Forces and potentials from energy bounds for ¹A₁, ³A₁ and ³B₂ in BH₂⁵⁺ (isosceles triangle with apex angle 30°, R = 1 bohr)

Two electrons move in the continuum around fixed nuclei: H(1) and H(2) are each a distance R from B, at an angle of 30°, where R = 1. In atomic units Ĥ = h₁ + h₂ + 1/r₁₂, with h = −∇²/2 − 1/r_H(1) − 5/r_B − 1/r_H(2). Energies omit the nuclear repulsion, 1/0.5176 + 2·5/1 ≈ 11.932. The point group is C2v, with H(1) at (0, 0.26, −0.69), B at (0, 0, 0.28) and H(2) at (0, −0.26, −0.69). In each of the sectors ¹A₁ (totally symmetric), ³A₁ and ³B₂ (transforming like y), the levels are E₀ ≤ E₁ ≤ …, with each multiplet counted once. What does an enclosure of E₀ prove about the exact state?

Bounds are rounded outwards (lower ones and ρ down, upper ones up), and the factor 2λ + 2c − s is rounded up. Relative widths come from the printed numbers.

Certified lower bounds on the levels of h include −14.518 (1a₁), −6.296 (2a₁), −4.899 (1b₂), −4.369 (3a₁), −3.080 (4a₁), −2.844 (2b₂) and −2.345 (3b₂). Their sums bound the levels of Ĥ, as the repulsion is positive. Bazley's projection, 1/r₁₂ ≥ (Q r₁₂ Q)⁻¹ with Q spanned by the pairs of 45 orbitals, restores part of it:

sector | some low configurations without repulsion | Bazley's E₀ ≥ | Bazley's E₁ ≥
¹A₁ | (1a₁)² −29.036, 1a₁ 2a₁ −20.814, 1a₁ 3a₁ −18.887 | −26.275 | −19.585
³A₁ | 1a₁ 2a₁ −20.814, 1a₁ 3a₁ −18.887, 1a₁ 4a₁ −17.598 | −19.738 | −17.885
³B₂ | 1a₁ 1b₂ −19.417, 1a₁ 2b₂ −17.362, 1a₁ 3b₂ −16.863 | −18.294 | −16.638

A normalized ψ of K correlated Gaussians has λ = ⟨Ĥ⟩ and r = (Ĥ − λ)ψ. Even with half its kinetic energy, h is certified to stay above −29. So with T the electrons' kinetic energy and any s > 0, Ĥ + c ≥ (T + s)/2 for c = 58 + s/2. Given ρ ≤ E₁ and μ ≥ ⟨r|(Ĥ + c)⁻¹|r⟩, the weighted Temple inequality bounds λ − E₀ by ε = μ(ρ + c)/(ρ − λ). Where Bazley's bound on E₀ is closer, ε is the distance to that. The part χ of ψ orthogonal to the exact state lies above ρ and has ⟨χ|Ĥ − E₀|χ⟩ ≤ ε, so ‖χ‖² ≤ b = ε/(ρ − λ) and ⟨χ|T|χ⟩ ≤ τ = 2ε + (2λ + 2c − s)b. By hydrogen's inequality ⟨χ|1/r|χ⟩ ≤ ‖χ‖‖∇χ‖, its 1/r₁₂ is at most √(bτ), and its Σ1/r over both electrons twice that. For an operator A ≥ 0, √⟨A⟩ obeys the triangle inequality, so the exact mean lies between the two values (√⟨ψ|A|ψ⟩ ± √⟨χ|A|χ⟩)², once the larger is divided by 1 − b. Each step is rounded outwards, with μ covering the rounding of λ, and each ± has one more unit in its last digit for the rounding of the root before it.

¹A₁ has ρ = −19.585, s = 20 and c = 68. Some smaller bases give:

K | λ | μ | ε | b | τ | √(T in ψ) ± √τ | exact T
16 | −26.0720 | 0.00594 | 0.0444 | 0.00685 | 0.527 | 4.681 ± 0.727 | [15, 30]
32 | −26.07422 | 0.000626 | 0.00468 | 0.000722 | 0.0555 | 4.681 ± 0.237 | [19.7, 24.3]
64 | −26.074446 | 3.74×10⁻⁵ | 0.000280 | 4.32×10⁻⁵ | 0.00332 | 4.6809 ± 0.0578 | [21.3, 22.5]

At K = 128 (15 s), λ = −26.0744585 and μ = 2.80×10⁻⁶. Rounding up, ε = 0.0000209, b = 0.0000209/6.4894585 = 3.23×10⁻⁶, τ = 2·0.0000209 + 63.86·3.23×10⁻⁶ = 0.000249 and √(bτ) = 2.84×10⁻⁵.

A | mean in ψ | its root ± √(bound in χ) | exact mean | relative width
T | 21.91073 | 4.6809 ± 0.0159 | [21.76, 22.07] | 1.4%
1/r₁₂ | 2.800141 | 1.67336 ± 0.00534 | [2.782, 2.819] | 1.3%
Σ1/r_H(1) | 2.048889 | 1.43139 ± 0.00755 | [2.027, 2.071] | 2.1%
Σ1/r_B | 9.337510 | 3.05573 ± 0.00755 | [9.291, 9.384] | 1.0%

³A₁ has ρ = −17.885, s = 20 and c = 68. Some smaller bases give:

K | λ | μ | ε | b | τ | √(T in ψ) ± √τ | exact T
32 | −19.7262 | 0.00302 | 0.0118 | 0.00641 | 0.515 | 4.004 ± 0.719 | [10, 23]
64 | −19.72734 | 0.000282 | 0.00768 | 0.00417 | 0.335 | 4.004 ± 0.580 | [11.7, 21.2]
128 | −19.727447 | 2.75×10⁻⁵ | 0.000749 | 0.000407 | 0.0327 | 4.004 ± 0.182 | [14.6, 17.6]

At K = 256 (49 s), λ = −19.727457 and μ = 4.38×10⁻⁶. Rounding up, ε = 0.000120, b = 0.000120/1.842457 = 6.52×10⁻⁵, τ = 2·0.000120 + 76.55·6.52×10⁻⁵ = 0.00524 and √(bτ) = 0.000585.

A | mean in ψ | its root ± √(bound in χ) | exact mean | relative width
T | 16.03391 | 4.0042 ± 0.0725 | [15.4, 16.7] | 8.1%
1/r₁₂ | 1.04773 | 1.0236 ± 0.0243 | [0.998, 1.099] | 9.6%
Σ1/r_H(1) | 2.88905 | 1.6997 ± 0.0344 | [2.77, 3.01] | 8.3%
Σ1/r_B | 6.20620 | 2.4912 ± 0.0344 | [6.03, 6.38] | 5.6%

³B₂ has ρ = −16.638, s = 20 and c = 68. Some smaller bases give:

K | λ | μ | ε | b | τ | √(T in ψ) ± √τ | exact T
32 | −18.2807 | 0.00171 | 0.0133 | 0.00810 | 0.671 | 3.903 ± 0.821 | [9, 23]
64 | −18.28139 | 0.000200 | 0.00626 | 0.00381 | 0.316 | 3.903 ± 0.564 | [11.1, 20.1]
128 | −18.28145 | 4.24×10⁻⁵ | 0.00133 | 0.000810 | 0.0671 | 3.903 ± 0.261 | [13.2, 17.4]

At K = 256 (49 s), λ = −18.281467 and μ = 1.25×10⁻⁵. Rounding up, ε = 0.000391, b = 0.000391/1.643467 = 0.000238, τ = 2·0.000391 + 79.44·0.000238 = 0.0197 and √(bτ) = 0.00217.

A | mean in ψ | its root ± √(bound in χ) | exact mean | relative width
T | 15.2297 | 3.903 ± 0.142 | [14.1, 16.4] | 15%
1/r₁₂ | 1.07263 | 1.0357 ± 0.0467 | [0.97, 1.18] | 20%
Σ1/r_H(1) | 1.97458 | 1.4052 ± 0.0660 | [1.79, 2.17] | 19%
Σ1/r_B | 6.12693 | 2.4753 ± 0.0660 | [5.80, 6.46] | 11%

The total energy E is E₀ ∈ [λ − ε, λ] plus the centres' own [11.9318, 11.9319]. The virial theorem gives the force on a uniform stretch, −R dE/dR = E + ⟨T⟩:

state | E | E + ⟨T⟩ | dE/dR | the frame tends to
¹A₁ | [−14.1427, −14.1425] | [7.6173, 7.9275] | [−7.93, −7.61] | expand
³A₁ | [−7.7958, −7.7955] | [7.6042, 8.9045] | [−9.0, −7.6] | expand
³B₂ | [−6.3501, −6.3495] | [7.7499, 10.0505] | [−10.1, −7.7] | expand

The exact means are ordered (with overlapping ones in braces) as follows.
T: {³B₂, ³A₁} < ¹A₁
1/r₁₂: {³B₂, ³A₁} < ¹A₁
Σ1/r_H(1): {³B₂, ¹A₁} < ³A₁
Σ1/r_B: {³B₂, ³A₁} < ¹A₁